An exciton in a dielectric quantum well

Both carriers lie in the midplane of a slab of width L = 0.25, with 7/3 times its surroundings' permittivity, so v = 1/r + 2Σ 0.4ⁿ/√(r² + 0.0625n²) over n ≥ 1. In excitonic units the relative motion in the continuum plane has H = −½∇² + V, with V = −v. Enclose E, the third level with angular momentum m = 0.

Bounds are rounded outwards (lower ones down, upper ones up), and coefficients so as to lower each tangent and raise the parabola. Gaps and percentages come from the printed numbers.

Near 0, v ≈ 1/r + 4.087, and far out v ≈ (7/3)/r − (35/216)/r³. Since V ≥ −(7/3)/r, the Coulomb level with two nodes, n = 5/2, gives E ≥ −(7/3)²/(2·2.5²) = −98/225. V is convex in 1/r, so it lies above its tangent at r = 2.7, −0.0142 − 2.275/r. Hence E ≥ −0.0142 − 2.275²/(2·2.5²) ≥ −0.4283. V is concave in r², so it lies below the parabola −0.3495 + 0.001165r² that touches at r = 10. Its frequency is ω = √0.00233, so E ≤ −0.3495 + 5ω ≤ −0.1081.

Some values, each from the unrounded v:
r | r·v | V | tangent | parabola
0.1 | 1.38 | −13.8 | −22.8 | −0.349
0.5 | 2.05 | −4.09 | −4.56 | −0.349
1 | 2.22 | −2.22 | −2.29 | −0.348
2 | 2.30 | −1.15 | −1.15 | −0.345
4 | 2.32 | −0.581 | −0.583 | −0.331
5 | 2.33 | −0.465 | −0.469 | −0.320
7 | 2.33 | −0.333 | −0.339 | −0.292
10 | 2.33 | −0.233 | −0.242 | −0.233
20 | 2.33 | −0.117 | −0.128 | 0.117

Temple's E ≥ ⟨H⟩ − variance/(ρ − ⟨H⟩) needs a floor ρ under all but three levels of m = 0. The tangent at r = 5.2, with n = 7/2, gives −0.0023 − 2.317²/(2·3.5²) ≥ −0.2215. That is used as ρ.

Lehmann's and Ritz's bounds from (1 + (α − 2)r)exp(−αr), with a geometric sequence of α chosen afresh in each row. The moments (uncertified) are Ritz's, and the variance is that of the mixture with the highest Temple bound. Gaps are relative to the binding at the best upper bound.
functions | first α | ratio | ⟨r⟩ | ⟨v⟩ | variance | lower | upper | gap/binding | seconds, given the α
3 | 0.75 | 1.5 | 4.57 | 0.760 | 0.0018 | −0.369 | −0.354 | 0.042 | 0.09
4 | 0.6 | 1.5 | 5.08 | 0.674 | 5.7e-4 | −0.3610 | −0.3568 | 0.012 | 0.05
5 | 0.9 | 1.2 | 4.84 | 0.691 | 2.2e-4 | −0.3589 | −0.3574 | 0.0042 | 0.07
7 | 0.7 | 1.5 | 4.93 | 0.682 | 1.9e-5 | −0.35797 | −0.35783 | 3.9e-4 | 0.07
10 | 0.6 | 1.3 | 4.92 | 0.682 | 1.9e-6 | −0.357861 | −0.357849 | 3.4e-5 | 0.1
14 | 0.4 | 1.3 | 4.92 | 0.682 | 4.4e-8 | −0.35784993 | −0.35784962 | 8.7e-7 | 0.1

So −0.35784993 ≤ E ≤ −0.35784962. Half of the variance comes from r < 1.3 with three functions, and from r < 4.7 with 14. Relative to the binding energy, the earlier lower bounds fall short of the best upper one by 22% (Coulomb) and 20% (tangent).

Some low levels:
m, level | tangent | parabola | lower | upper
0, 1 | −5.23 | −2.124 | −4.55578 | −4.55577
1, 1 | −1.105 | −0.654 | −1.04391 | −1.04389
0, 2 | −1.105 | −0.298 | −0.87503 | −0.87501
2, 1 | −0.4283 | −0.298 | −0.42308 | −0.42307
1, 2 | −0.4283 | −0.1695 | −0.40085 | −0.40082
0, 3 | −0.4283 | −0.1081 | −0.35785 | −0.35784
So 2p lies at least 0.168 below 2s, with which 1/r makes it degenerate. The first two s levels' upper bounds give binding energies in the ratio 5.2, against 9 for 1/r.